Size consistency of a 2-RDM bound: 4 electrons in 4 orbitals of dichlorine monoxide with its Cl1–O–Cl3 angle at 160°, far from the π electrons of the molecule CB(N)C=O

A. Dichlorine monoxide (Cl₂O, SMILES ClOCl, with its heavy atoms numbered from the left), with its Cl1–O–Cl3 angle set to 160°. Bond lengths in Å: Cl1–O, O–Cl3 1.69. We keep 4 electrons in 4 localized RHF/cc-pVDZ orbitals, and freeze the other 38. Filled in the mean field: 1 = σ(Cl1–O–Cl3), 2 = σ′(Cl1–O–Cl3). Empty: 3 = σ*(Cl1–O), 4 = σ*(O–Cl3).

B. The molecule C₂H₆BNO (SMILES CB(N)C=O, with its heavy atoms numbered from the left). Bond lengths in Å: B–N 1.38; C4–O 1.21. We keep 4 electrons in 4 localized RHF/6-31G orbitals, and freeze the other 34. Filled in the mean field: 5 = π(C4–O), 6 = π(B–N). Empty: 7 = π*(C4–O), 8 = π*(B–N).

H = Σ h_pq E_pq + ½ Σ (pq|rs)(E_pq E_rs − δ_qr E_ps), where E_pq = a_p†a_q + b_p†b_q, and a and b annihilate up and down electrons. Our bounds are for this finite model, defined by these rounded integrals, with h_pq = h_qp, (pq|rs) = (qp|rs) = (rs|pq) and all others zero. All energies are in millihartree.
h11 = −2858, h22 = −2336, h33 = −1593, h44 = −1593, h55 = −1458, h66 = −1397, h77 = −1071, h88 = −885, h13 = 271, h14 = −271, h23 = 300, h24 = 300, h34 = −27, h56 = −9, h57 = 64, h58 = 10, h67 = −8, h68 = 78, h78 = −92
(11|11) = 750, (11|22) = 564, (11|33) = 504, (11|44) = 504, (22|22) = 539, (22|33) = 466, (22|44) = 466, (33|33) = 536, (33|44) = 335, (44|44) = 536, (55|55) = 559, (55|66) = 193, (55|77) = 527, (55|88) = 226, (66|66) = 566, (66|77) = 202, (66|88) = 395, (77|77) = 567, (77|88) = 252, (88|88) = 469
(12|12) = 112, (13|13) = 77, (14|14) = 77, (23|23) = 107, (24|24) = 107, (34|34) = 23, (56|56) = 1, (57|57) = 166, (58|58) = 7, (67|67) = 3, (68|68) = 83, (78|78) = 4
(11|13) = −131, (11|14) = 131, (11|23) = −120, (11|24) = −120, (11|34) = 43, (22|13) = −54, (22|14) = 54, (22|23) = −82, (22|24) = −82, (22|34) = 48, (33|12) = 85, (33|13) = −48, (33|14) = 50, (33|23) = −13, (33|24) = −109, (33|34) = 35, (44|12) = −85, (44|13) = −50, (44|14) = 48, (44|23) = −109, (44|24) = −13, (44|34) = 35, (55|56) = −11, (55|57) = −90, (55|58) = −35, (55|67) = 21, (55|68) = 16, (55|78) = 3, (66|57) = 13, (66|58) = 15, (66|67) = −21, (66|68) = −107, (66|78) = 2, (77|56) = −5, (77|58) = −31, (77|67) = 20, (77|68) = 22, (77|78) = −8, (88|56) = 8, (88|57) = 35, (88|58) = 22, (88|67) = −10, (88|68) = 24, (88|78) = −8
(12|13) = −22, (12|14) = −22, (12|23) = 32, (12|24) = −32, (13|14) = −30, (13|23) = 64, (13|24) = 31, (13|34) = −15, (14|23) = −31, (14|24) = −64, (14|34) = 15, (23|24) = 32, (23|34) = −34, (24|34) = −34, (56|57) = 12, (56|58) = 2, (56|68) = 5, (56|78) = −1, (57|58) = 11, (57|67) = −5, (57|68) = 8, (57|78) = −19, (58|67) = −3, (58|68) = 3, (67|68) = 6, (67|78) = 1, (68|78) = −5

A and B are so far apart that they don't interact, but we treat them as one system, with one electron removed, so N = 7. Does the error of a lower bound add over the two, and how cheaply can we bound the energy E of the lowest doublet to within 0.07, using no density matrix that covers a whole molecule? The variational 2-RDM (two-electron reduced density matrix) lower bound, or bootstrap, is a semidefinite program. Its unknowns are the one- and two-body moments (expectation values), and it minimizes ⟨H⟩ under conditions that the true state meets. The moments that it finds, the minimizer, need not be those of any state. They can be taken real, and averaged over spin rotations, the changes of orbitals' signs that leave H unchanged and a common phase of A's orbitals. For an open shell, averaging over rotations makes the program smaller but the bound weaker. We start with the sum rules ⟨N⟩ = 7, ⟨E_pq N⟩ = 7⟨E_pq⟩ and ⟨S²⟩ = ¾, and with ⟨O†O⟩ ≥ 0 for every O that removes two electrons (the P condition), adds two (Q) or moves one (G). At each step we try further conditions, going on to larger ones, up to a limit, if none gains much. We shortlist them by their results, and from that list keep the cheapest that meets the target, or else the cheapest that gains at least nine tenths as much as the best.

For orbital 1, say, α1 = a1†a1, β1 = b1†b1, α1′ = 1 − α1, n1 = E11, m1 = 2 − n1, q1 = n1 − 1, S1 is its spin, and z1, s1 and d1 project on zero, single and double occupation. A configuration lists the number of electrons in each orbital. The upper bound comes from a trial state, here the lowest doublet eigenvector, at −10544.885. Its main configurations, with their weights rounded down, are 22002100 84.0%, 22001200 3.9%, 22000120 3.9%, 22002001 3.1%, 22001110 0.56%, 20202100 0.51%. Numbers are computed in floating point unless they are called proved. Proved bounds are rounded outwards. Unproved energies and gains can be off by 1 in their last digit, as we round them so that they add up. Working uses the printed numbers, an expectation value given without working uses the unrounded moments, and a 0 may be a small number rounded.

The best way to share the electrons is A with 4 electrons and spin 0, at −7108.784, and B with 3 electrons and spin ½, at −3436.101. On each alone, P, Q and G leave gaps of 0.901 and 0.577, which add up to 1.478. H has no terms that link A and B, so equally good minimizers can differ in the moments that do, and a difference or violation there may cost no energy.

Step 1. P, Q and G give −10547.130, which leaves a gap of 2.245. We show a few of the moments, rounded, in units of 10⁻⁴. We mostly pick ones that differ a lot from the trial state's, or that a test below depends on.
moment | meaning | trial state | minimizer
z2 | σ′(Cl1–O–Cl3) of A empty | 121 | 134
m1n3 | holes in σ(Cl1–O–Cl3) of A times electrons in σ*(Cl1–O) of A | 197 | 242
m1n4 | holes in σ(Cl1–O–Cl3) of A times electrons in σ*(O–Cl3) of A | 197 | 242
q6n7 | excess electrons in π(B–N) of B times electrons in π*(C4–O) of B | −15 | −109
S2·S6 | spin correlation of σ′(Cl1–O–Cl3) of A and π(B–N) of B | 0 | 90
S5·S6 | spin correlation of π(C4–O) of B and π(B–N) of B | 1 | −137
E31² | a pair from σ(Cl1–O–Cl3) of A to σ*(Cl1–O) of A | −818 | −1026
Against the trial state, the minimizer changes the terms of H that move no electrons by +1.99. Among the others, it saves most on moving a pair from σ(Cl1–O–Cl3) of A to σ*(Cl1–O) of A (−1.60), then a pair from σ(Cl1–O–Cl3) of A to σ*(O–Cl3) of A (−1.60), then an electron from π(C4–O) of B to π(B–N) of B (−1.09).

From the trial state to the minimizer, A's mean number of electrons goes 4.0000 → 3.9978, its variance 0.0000 → 0.0010 and its squared spin 0.0000 → 0.0013. A's energy changes by −0.182, and B's by −2.063.

At each step we separately build a bound on each molecule's own energy, and may reserve a numbered test for one of them, even if other kinds of test promise more. To find the other numbered tests, we scan thousands of simple inequalities at the minimizer, and pick a few that it breaks, favouring short ones with a large estimated gain.

(1) X = α6 + α7 + α8 − α5′ takes integer values, so X(X − 1) ≥ 0.
⟨½X(X − 1)⟩ = ⟨α5′ − α5′α6 − α5′α7 − α5′α8 + α6α7 + α6α8 + α7α8⟩ = 824 − 573 − 488 − 71 + 202 + 18 + 15 = −73, which is impossible. The trial state gives 0.

(2) The spin of π(B–N) of B can couple to σ′(Cl1–O–Cl3) of A only while that holds one electron, and S2·S6 is −¾ in a singlet and ¼ in a triplet. So S2·S6 ≤ ¼ s2.
⟨¼ s2 − S2·S6⟩ = ¼(122) − 90 = −59.5, which is impossible. The trial state gives 27. Mixing in 59.5/86.5 ≈ 69% of the trial state would repair it, so alone it can close at most that much of the gap.

(3) Let F be the part of H on molecule A.
Diagonalizing it for each number of electrons and spin that can occur there, and rounding down to eighths, shows that F is at least: (0, 0) 0, (1, ½) −2963.25, (2, 0) −5052.375, (2, 1) −4886.75, (3, ½) −6328.625, (3, 3/2) −5652.75, (4, 0) −7108.875, (4, 1) −6721.625, (4, 2) −6044, (5, ½) −7099.75, (5, 3/2) −6580.5, (6, 0) −6720.75, (6, 1) −6497, (7, ½) −5715.375, (8, 0) −4049.
With X = n1 + n2 + n3 + n4 − 4, it follows that F ≥ L = −7108.875 − 780 X. This is a subsystem constraint.
As plain numbers, the minimizer has ⟨F⟩ = −7108.97 and ⟨X⟩ = −0.0022, so ⟨F − L⟩ = −7108.97 + 7108.875 + 780(−0.0022) ≈ −1.81, which is impossible. The trial state gives 0.09.

Erdahl's T2 condition is ⟨O†O + OO†⟩ ≥ 0 for any sum O of products of a creator followed by two annihilators. The three-body terms cancel. Braces limit O to some orbitals. Three sets in braces give the orbitals for each of O's three factors. Doublet or quartet limits O to that spin. We can ask that a few orbitals have a positive reduced density matrix, with only the electron numbers and spins that the other orbitals can complete. Its higher moments are new unknowns, shared with any other condition on those orbitals.
A condition's cost is its number of Lagrange multipliers: one for an equation or inequality, and r(r + 1)/2 for each spin block with r rows, which makes 6304 for P, Q and G. Its least eigenvalue is that of its matrix at the current minimizer, in the moments' units, with a row for each distinct product of operators. Its gain is the rise in the bound when we add it and solve again. A density matrix has a row for each allowed state. Higher moments are chosen to make the least eigenvalue as large as possible, even where kept conditions share them.
We usually include T1 or T2 on one whole molecule, drawn at random. To search for good orbitals for another condition, we estimate the gains of many choices, solve with up to three of the most promising, and list the best. Other candidates may just take the orbitals of a numbered test. In all we solve with 14 conditions, and list 10.
condition | cost | least eigenvalue | gain
(2) alone | 1 | – | 0.019
(1) alone | 1 | – | 0.133
(3) alone | 1 | – | 0.793
(2) for every choice of orbitals | 56 | – | 0.067
density matrix of {2,3,4} | 105 | −1.1 | 0.511
density matrices of {1,2,4}, {1,3,4} and {2,3,4} | 315 | −2.4 | 1.040
T2 on {1,3,4}†{1,4}{2,3} | 378 | −17 | 0.494
quartet T2 on {1,2,3,4,7}†{1,3,4}{2,3,4} | 465 | −38 | 1.059
quartet T2 on {1,2,3,4,6} | 1275 | −23 | 1.061
T2 on {5,6,7,8} | 2380 | −108 | 0.768
We keep the density matrices of {1,2,4}, {1,3,4} and {2,3,4}, and the gap falls to 1.205.

Step 2.
moment | meaning | trial state | minimizer
d3 | σ*(Cl1–O) of A doubly occupied | 119 | 122
S2·S6 | spin correlation of σ′(Cl1–O–Cl3) of A and π(B–N) of B | 0 | 83
S3·S6 | spin correlation of σ*(Cl1–O) of A and π(B–N) of B | 0 | 60
S5·S6 | spin correlation of π(C4–O) of B and π(B–N) of B | 1 | −155
E65 | an electron from π(C4–O) of B to π(B–N) of B | 1946 | 2182

A's mean number of electrons goes 4.0000 → 3.9987, its variance 0.0000 → 0.0003 and its squared spin 0.0000 → 0.0009. A's energy changes by +0.358, and B's by −1.563.

(4) W = S1·S3 − 3 S3·S6 vanishes unless σ*(Cl1–O) of A has an unpaired electron. If only orbital 1 has one too, W ≥ −¾, and if only 6 has, W ≥ −¾. If both have, W is −½ in the quartet and ½ ± ½√13 in the doublets. So, rounding down, W ≥ −(11/8) s3.
⟨(11/8) s3 + S1·S3 − 3 S3·S6⟩ = (11/8)(37) + (−15) − 3(60) ≈ −144, which is impossible. The trial state gives 35.

(5) X = α3 + α4 + β6 − α1′ − α2′ takes integer values, so X(X − 1) ≥ 0.
⟨½X(X − 1)⟩ = ⟨α1′ + α2′ + α1′α2′ − α1′α3 − α1′α4 − α1′β6 − α2′α3 − α2′α4 − α2′β6 + α3α4 + α3β6 + α4β6⟩ = 102 + 185 + 11 − 59 − 56 − 56 − 97 − 95 − 119 + 14 + 51 + 43 = −76, which is impossible. The trial state gives 0.

T1 is like T2, but for products of three annihilators.
We solve with 12 conditions, and list 9.
condition | cost | least eigenvalue | gain
(5) alone | 1 | – | 0.138
quartet T2 on {5,6,7,8} | 300 | −121 | 0.420
density matrices of {2,3,6}, {5,6,7} and {5,6,8} | 315 | −7.2 | 0.632
(4) for every choice of orbitals | 336 | – | 0.062
quartet T2 on {6,7,8}†{4,6,7,8}{5,6,7,8} | 465 | −70 | 0.260
T2 on {1,2,3,6}†{3,4}{1,2,3} | 1200 | −81 | 0.246
quartet T2 on {1,2,3,4,6} | 1275 | −8.9 | 0.237
quartet T1 | 1596 | −78 | 0.189
T2 on {1,2,3,4} | 2380 | −11 | 0.344
We keep the density matrices of {2,3,6}, {5,6,7} and {5,6,8}, and the gap falls to 0.573.

Step 3.
moment | meaning | trial state | minimizer
m1n3 | holes in σ(Cl1–O–Cl3) of A times electrons in σ*(Cl1–O) of A | 197 | 213
m2m5 | holes in σ′(Cl1–O–Cl3) of A times holes in π(C4–O) of B | 53 | 364
m2n7 | holes in σ′(Cl1–O–Cl3) of A times electrons in π*(C4–O) of B | 35 | 318
m5q6 | holes in π(C4–O) of B times excess electrons in π(B–N) of B | 451 | 469
E31E42 | electrons from σ(Cl1–O–Cl3) of A to σ*(Cl1–O) of A and from σ′(Cl1–O–Cl3) of A to σ*(O–Cl3) of A | −871 | −913

A's mean number of electrons goes 4.0000 → 3.9991, its variance 0.0000 → 0.0001 and its squared spin 0.0000 → 0.0005. A's energy changes by +0.141, and B's by −0.714.

(6) This tests the spins and occupations of σ(Cl1–O–Cl3) of A, σ′(Cl1–O–Cl3) of A and σ*(Cl1–O) of A with the T1 operators u = a1a2b3, v = a1b2a3 and w = b1a2a3, writing (u,v) for ⟨u†v + vu†⟩.
(u,u) = ⟨α1α2β3 + α1′α2′β3′⟩ = ⟨β3 + α1′α2′ − α1′β3 − α2′β3⟩ = 140 + 11 − 48 − 88 = 15
(v,v) = ⟨α1β2α3 + α1′β2′α3′⟩ = ⟨α3 + α1′β2′ − α1′α3 − β2′α3⟩ = 140 + 48 − 58 − 88 = 42
(w,w) = ⟨β1α2α3 + β1′α2′α3′⟩ = ⟨α3 + β1′α2′ − β1′α3 − α2′α3⟩ = 140 + 48 − 48 − 97 = 43
(u,v) = ⟨−a2†b3†b2a3⟩ = −9
(u,w) = ⟨−a1†b3†b1a3⟩ = −10
(v,w) = ⟨−a1†b2†b1a2⟩ = −37
For O = u + v + w, (O,O) = 15 + 42 + 43 + 2(−9) + 2(−10) + 2(−37) = −12, which is impossible. The trial state gives 0.

(7) X = q6 + n7 + n8 − m5, the electrons in molecule B less 3, takes integer values, so X² ≥ X.
⟨X⟩ = ⟨q6 + n7 + n8 − m5⟩ = 109 + 994 + 440 − 1534 = 9
⟨X²⟩ = ⟨1 + m5 + n7 + n8 + 2 z5 − s6 + 2 d7 + 2 d8 − 2 m5q6 − 2 m5n7 − 2 m5n8 + 2 q6n7 + 2 q6n8 + 2 n7n8⟩ = 10000 + 1534 + 994 + 440 + 2(497) − 9164 + 2(419) + 2(13) − 2(469) − 2(1885) − 2(188) + 2(−11) + 2(−354) + 2(76) = 0
⟨½X(X − 1)⟩ = ½(0) − ½(9) = −4.5, which is impossible. The trial state gives 0.

We solve with 10 conditions, and list 9.
condition | cost | least eigenvalue | gain
(7) alone | 1 | – | 0.027
T1 on {1}{2}{3} | 4 | −4.1 | 0.055
T1 on {1,2,3} | 37 | −4.1 | 0.064
density matrix of {1,2,3} | 105 | −0.32 | 0.142
T1 on {5,6,7,8} | 220 | −11 | 0.174
quartet T2 on {1,2,3,4} | 300 | −8.5 | 0.237
quartet T2 on {5,6,7,8} | 300 | −11 | 0.087
T2 on {1,2,3,4}†{1,3}{1,2,3,4} | 1386 | −8.3 | 0.243
quartet T1 | 1596 | −11 | 0.093
We keep quartet T2 on {1,2,3,4}, and the gap falls to 0.336.

Step 4. The unit is now 10⁻⁵.
moment | meaning | trial state | minimizer
m1n3 | holes in σ(Cl1–O–Cl3) of A times electrons in σ*(Cl1–O) of A | 1970 | 1997
m2m5 | holes in σ′(Cl1–O–Cl3) of A times holes in π(C4–O) of B | 530 | 3436
m2n3 | holes in σ′(Cl1–O–Cl3) of A times electrons in σ*(Cl1–O) of A | 3536 | 3557
m2n7 | holes in σ′(Cl1–O–Cl3) of A times electrons in π*(C4–O) of B | 348 | 3038
E41E32 | electrons from σ(Cl1–O–Cl3) of A to σ*(O–Cl3) of A and from σ′(Cl1–O–Cl3) of A to σ*(Cl1–O) of A | 8710 | 9053
Against the trial state, the minimizer changes the terms of H that move no electrons by +0.79. Among the others, it saves most on moving two electrons from σ(Cl1–O–Cl3) of A and σ′(Cl1–O–Cl3) of A to σ*(Cl1–O) of A and σ*(O–Cl3) of A (−0.42), then a pair from π(B–N) of B to π*(B–N) of B (−0.21), then an electron from π(C4–O) of B to π(B–N) of B (−0.14).

A's mean number of electrons goes 4.0000 → 3.9994, its variance 0.0000 → 0.0000 and its squared spin 0.0000 → 0.0008. A's energy changes by +0.16405, and B's by −0.50050.

(8) X = α1′ + α2′ + β2′ − α3 − α4 takes integer values, so X(X − 1) ≥ 0.
⟨½X(X − 1)⟩ = ⟨α3 + α4 + α1′α2′ + α1′β2′ − α1′α3 − α1′α4 + α2′β2′ − α2′α3 − β2′α3 − α2′α4 − β2′α4 + α3α4⟩ = 1380 + 1381 + 103 + 468 − 552 − 549 + 1213 − 933 − 845 − 931 − 843 + 101 = −7, which is impossible. The trial state gives 0.

We solve with 9 conditions, and list 7.
condition | cost | least eigenvalue | gain
(8) alone | 1 | – | 0.011
density matrix of {2,5,7} | 105 | −25 | 0.000
quartet T2 on {5,6,7,8} | 300 | −110 | 0.081
density matrices of {1,4,6}, {2,4,6}, {2,5,7} and {3,5,7} | 420 | −25 | 0.000
T2 on {1,2,3}†{1,2,3}{1,2,3,4} | 1206 | −7.1 | 0.029
quartet T1 | 1596 | −106 | 0.034
T2 on {5,6,7,8} | 2380 | −110 | 0.133
We keep T2 on {5,6,7,8}, and the gap falls to 0.203.

Step 5.
moment | meaning | trial state | minimizer
m2m5 | holes in σ′(Cl1–O–Cl3) of A times holes in π(C4–O) of B | 530 | 3360
m2n7 | holes in σ′(Cl1–O–Cl3) of A times electrons in π*(C4–O) of B | 348 | 2905
n3m5 | electrons in σ*(Cl1–O) of A times holes in π(C4–O) of B | 414 | 2701
E86² | a pair from π(B–N) of B to π*(B–N) of B | −1069 | −1168
E41E32 | electrons from σ(Cl1–O–Cl3) of A to σ*(O–Cl3) of A and from σ′(Cl1–O–Cl3) of A to σ*(Cl1–O) of A | 8710 | 9038

A's mean number of electrons goes 4.0000 → 3.9996, its variance 0.0000 → 0.0000 and its squared spin 0.0000 → 0.0006. A's energy changes by +0.061, and B's by −0.264.

T2′ extends T2 by letting each of its two squares add its own single annihilators, on any of the same orbitals, to O.
We solve with 9 conditions, and list 6.
condition | cost | least eigenvalue | gain
density matrices of {1,5,7}, {2,5,7} and {3,5,7} | 315 | −22 | 0.000
density matrix of {1,2,5,7} | 944 | −9.5 | 0.000
quartet T2 on {1,2,3,4,6} | 1275 | −0.09 | 0.000
quartet T1 | 1596 | −26 | 0.004
T2′ on {1,2,3,4}†{1,2,4}{1,2,3,4} | 2646 | −16 | 0.139
T1 on {3,4,5,6,7,8} | 2695 | −21 | 0.051
The last addition has cut the gain of quartet T1 from 0.034 to 0.004. We keep T2′ on {1,2,3,4}†{1,2,4}{1,2,3,4}, and the gap falls to 0.064.

In place of our additions, the density matrices of {1,2,3,4} and {5,6,7,8} would treat each molecule exactly, cost 1888 and leave 0.000. Since H conserves A's number of electrons, we could also fix it with further sum rules, and take the least of the bounds for all possible numbers. For those nearest the trial state's, P, Q and G alone then give −10189.280 for 3, −10546.466 for 4 and −9801.955 for 5.

Our five additions cost 5956, and meet the target. Leaving out each addition in turn would lose 0.019, 0.027, 0.000, 0.128 and 0.139. So quartet T2 on {1,2,3,4}, the costliest that the target can spare, could now be dropped, which would save 300 and leave a gap of 0.064. For comparison, P, Q and G would leave 0.217 with all of T1 at a cost of 15792, or 0.036 with all of T2′ at a cost of 164856.

For the member of the multiplet with Sz = S, which S₊ annihilates, instead of the average over rotations, P, Q and G alone would cost 18200 and leave an energy gap of 1.344.

For the conditions that we kept, the Lagrange multipliers write H as a constant plus terms with nonnegative expectation values (a sum-of-squares certificate, too long to print). Rounding them and the trial state, checking in exact arithmetic and rounding the result outwards proves −10544.949 ≤ E ≤ −10544.885.
Evaluating the certificate in the trial state shows where the remaining gap is, rounded so as to add up: 0.002 in P, 0.030 in Q, 0.010 in G, 0.001 in the density matrices of {1,2,4}, {1,3,4} and {2,3,4}, 0.005 in the density matrices of {2,3,6}, {5,6,7} and {5,6,8}, 0.008 in T2 on {5,6,7,8} and 0.008 in T2′ on {1,2,3,4}†{1,2,4}{1,2,3,4}. The other condition has under 0.001.